Weighted clusters for a compass–Heisenberg-type model on the tungsten carbide net, K = −1, J = 1

Spins 1/2 with Pauli matrices σ = (X, Y, Z) sit on the infinite tungsten carbide net (trigonal-prismatic sites). Its 3D cell has two sites (A1, A2), and A2(0,0,−1) is A2 shifted by (0,0,−1) cells. Each cell's six bonds are equivalent, with K = −1: x-bonds A1–A2(0,0,−1), A1–A2(−1,0,−1), A1–A2(0,1,−1); y-bonds A1–A2, A1–A2(−1,0,0), A1–A2(0,1,0).
H = Σ K σᵞᵢσᵞⱼ + J Σ σᵢ·σⱼ counts each bond once, with J = 1. Here γ is the bond's own axis. Bound the ground-state energy per site, e.

Bounds are rounded outwards (lower ones down, upper ones up), and a tiny safety margin can shift even round values. Unless stated otherwise, gaps and percentages come from the printed numbers.

Let k be the mean of ⟨σᵞσᵞ⟩ over the bonds and c that of ⟨σ·σ⟩ over the bonds. Then e = −3k + 3c. A symmetry that permutes the bonds' axes permutes X, Y and Z with them, by a rotation that includes time reversal if the permutation is odd. One bond is diagonal in Bell states, with levels −2, 2, 0, 0. Term by term, e ≥ −3 × 2 = −6.0000.

Any state bounds e from above. These repeat a unit along the given cell vectors, perhaps with commuting or disjoint gates on top, so that interval arithmetic can evaluate them on the infinite lattice.
optimized unit | repeated by | e ≤
two unentangled spins | (1,0,0) (0,1,0) (0,0,1) | −3 + 10⁻⁶
two spins with 6 commuting gates exp(−iθSᶻSᶻ), one a bond, in local axes | (1,0,0) (0,1,0) (0,0,1) | −3.1457
one 16-site cluster | (2,2,0) (1,−1,0) (0,1,2) | −3.0812
one 16-site cluster joined by four 4-site gates | (2,2,0) (1,−1,0) (0,1,2) | −3.1206

For Anderson's cluster bound, spread one cell's total couplings, −6 for k and 6 for c, over the matching terms in a cluster, to make an operator W. Averaged over its symmetry copies, ⟨W⟩ = 2e in the ground state, so e ≥ λ/2 for its lowest eigenvalue λ. The weights can be tuned, and other terms added with weights that cancel over equivalent places, since neither changes that average. These are six of 48 clusters tried with tuned weights, each the best trade-off of bound and simplicity in its size range, except IV, picked as a weaker contrast:
I, A1 with four of its six neighbours: A1, A2(−1,0,−1), A2(0,1,−1), A2(−1,0,0), A2(0,1,0)
II, A1 with its six neighbours: A1, A2, A2(−1,0,0), A2(0,1,0), A2(0,0,−1), A2(−1,0,−1), A2(0,1,−1)
III, A1 with its six neighbours and two further sites: A1, A2, A2(−1,0,0), A2(0,1,0), A2(0,0,−1), A2(−1,0,−1), A2(0,1,−1), A1(0,0,1), A1(0,0,−1)
IV, a square with four of its 15 neighbours and one further site: A1, A2, A1(1,0,0), A2(0,0,−1), A2(0,1,0), A2(1,1,0), A2(0,1,−1), A2(1,1,−1), A1(1,1,0)
V, a bond with eight of its ten neighbours and one further site: A1, A2(0,0,−1), A1(0,0,−1), A2(−1,0,−1), A2(0,1,−1), A2, A1(1,0,0), A1(0,−1,0), A1(0,0,1), A2(−1,0,0), A2(0,1,0)
VI, a bond with its ten neighbours and two further sites: A1, A2(0,0,−1), A2, A1(0,0,−1), A1(0,0,1), A2(0,0,−2), A1(1,0,0), A1(0,−1,0), A2(−1,0,−1), A2(0,1,−1), A2(−1,0,0), A2(0,1,0), A1(1,0,−1), A1(0,−1,−1)

The table has certified lower bounds on e, with the number of free weights in brackets. The gap is from a row's best bound to the best trial state's energy, relative to that energy's magnitude, 3.1457.
cluster | sites | bonds | equal weights | tuned weights | added pair terms | added four-site terms | gap | seconds
I | 5 | 4 | −3.4903 | none free | −3.4562 (1) | none free | 9.9% | <0.1
II | 7 | 6 | −3.3151 | none free | −3.2847 (1) | none free | 4.4% | 0.2
III | 9 | 12 | −3.3818 | −3.2854 (2) | −3.1762 (8) | −3.1723 (29) | 0.85% | 1
IV | 9 | 12 | −3.3857 | none free | −3.2745 (3) | −3.2714 (27) | 4.0% | 1
V | 11 | 16 | −3.3511 | −3.2558 (8) | −3.1680 (38) | not run | 0.71% | 12
VI | 14 | 21 | −3.3210 | −3.2267 (12) | −3.1637 (68)* | not run | 0.57% | 66
A * marks a search that stopped early. On VI, tuned weights close 54% of the gap from −3.3210 and added pair terms 36%.

Number the sites of VI from 1 to 14. Each row's terms share its weight evenly.
for | terms | equal weight | mean in a ground state of that W | tuned weight
k | 1–2 | −2/7 | −0.104 | −2.34
k | 1–3, 2–4 | −4/7 | −0.131 | −2.63
k | 1–9, 1–10, 2–7, 2–8 | −8/7 | −0.174 | −0.72
k | 1–11, 1–12, 2–13, 2–14 | −8/7 | −0.178 | −0.33
k | 3–5, 4–6 | −4/7 | −0.180 | −0.66
k | 3–7, 3–8, 4–9, 4–10 | −8/7 | −0.261 | 0.06
k | 5–11, 5–12, 6–13, 6–14 | −8/7 | −0.327 | 0.62
c | 1–2 | 2/7 | −1.072 | 1.53
c | 1–3, 2–4 | 4/7 | −1.116 | 1.77
c | 1–9, 1–10, 2–7, 2–8 | 8/7 | −1.250 | 1.21
c | 1–11, 1–12, 2–13, 2–14 | 8/7 | −1.238 | 0.93
c | 3–5, 4–6 | 4/7 | −1.190 | 0.42
c | 3–7, 3–8, 4–9, 4–10 | 8/7 | −1.446 | 0.36
c | 5–11, 5–12, 6–13, 6–14 | 8/7 | −1.579 | −0.22
Equal weights let c be −1.579 on 5–11 but −1.072 on the equivalent 1–2. Tuning gives these two terms the weights −0.055 and 1.5, and both means become −1.220 in a mixture of the tuned W's lowest states. With these rounded weights, interval Cholesky factorization proves W ≥ −6.4559, so e ≥ −3.2280. The table's −3.2267 comes from a separate certificate, with the weights tuned to seven decimals.

That optimum still tells apart operators that the lattice makes equivalent. Added terms equalize the sets (a), (b) and (c) in turn, each the best of up to four tried, using 15 of the 56 further free weights.
set | added terms | mean just before its turn | weight
(a) | Y₁Y₂ | −0.194 | −2.29
(a) | X₁X₃, X₂X₄ | −0.173 | −1.25
(a) | Y₁Y₉, Y₁Y₁₀, Y₂Y₇, Y₂Y₈ | −0.157 | 0.11
(a) | X₁X₁₁, X₁X₁₂, X₂X₁₃, X₂X₁₄ | −0.160 | 1.42
(a) | Y₄Y₆, Y₃Y₅ | −0.136 | 0.14
(a) | X₄X₉, X₄X₁₀, X₃X₇, X₃X₈ | −0.131 | 1.63
(a) | Y₅Y₁₁, Y₅Y₁₂, Y₆Y₁₃, Y₆Y₁₄ | −0.119 | 0.24
(b) | X₁X₇, X₂X₁₀, X₁X₈, X₂X₉ | 0.026 | −0.09
(b) | Y₁Y₇, Y₂Y₁₀, Y₁Y₈, Y₂Y₉ | 0.054 | 0.09
(b) | X₃X₁₂, X₄X₁₃, X₃X₁₁, X₄X₁₄ | 0.094 | 0
(b) | Y₃Y₁₂, Y₄Y₁₃, Y₃Y₁₁, Y₄Y₁₄ | −0.017 | −0.23
(b) | X₇X₈, X₉X₁₀ | −0.019 | −0.01
(b) | Y₇Y₈, Y₉Y₁₀ | 0.103 | 0.1
(b) | X₁₁X₁₂, X₁₃X₁₄ | 0.145 | 0.13
(b) | Y₁₁Y₁₂, Y₁₃Y₁₄ | −0.073 | 0.01
(c) | Z₂Z₃, Z₁Z₄ | 0.912 | 0.11
(c) | Z₁Z₅, Z₂Z₆ | 0.895 | −0.34
(c) | Z₉Z₁₁, Z₁₀Z₁₂, Z₇Z₁₃, Z₈Z₁₄ | 0.928 | 0.23
The 14 earlier weights are now −3.1, −2.14, −1.99, −0.63, 0.09, 1.51, 0.26, 2.95, 2.06, 1.92, 0.77, −0.09, −1.38, −0.23. With this rounding, W ≥ −6.3356, so e ≥ −3.1678, a gain of 0.0602. With unrounded weights, the three steps bring 76.6%, 17.8% and 5.6% of the gain. The table's −3.1637 comes from a separate certificate, with all 68 free weights tuned to seven decimals.

The best lower bound is the table's entry for VI with added pair terms, whose certificate isn't printed. So −3.1637 ≤ e ≤ −3.1457, which is 0.1457 to 0.1637 below the unentangled state's −3. Diagonalizing 16 sites with periods (2,0,0) (1,2,0) (0,0,2) gives an uncertified −3.1576.
uncertified mean | optimum of cluster VI | best trial state | difference × coefficient in e
k | −0.1148 | −0.0944 | −0.0612
c | −1.1678 | −1.1430 | 0.0744
The last column adds up to 0.0132, which differs from cluster VI's gap of 0.0180 as its optimum's means are only approximate.

Retuning cluster V, without added terms, at other values of J gives these bounds, beside its uncertified means:
J | e ≥ | k | c
0.25 | −1.6110 | 0.59 | 0.20
0.5 | −1.5001 | 0.34 | −0.33
0.75 | −2.3378 | −0.11 | −1.19
1.25 | −4.2008 | −0.19 | −1.27
1.5 | −5.1582 | −0.20 | −1.28
2 | −7.0919 | −0.23 | −1.30
Used as a trial state at another J, the original ground state has energy e + (3c)(J − 1), which can't be below that row's bound. Since e ≤ −3.1457, J = 2 gives c ≥ (−7.0919 + 3.1457)/3 ≥ −1.316 and J = 0.5 gives c ≤ (−1.5001 + 3.1457)/(−1.5) ≤ −1.097.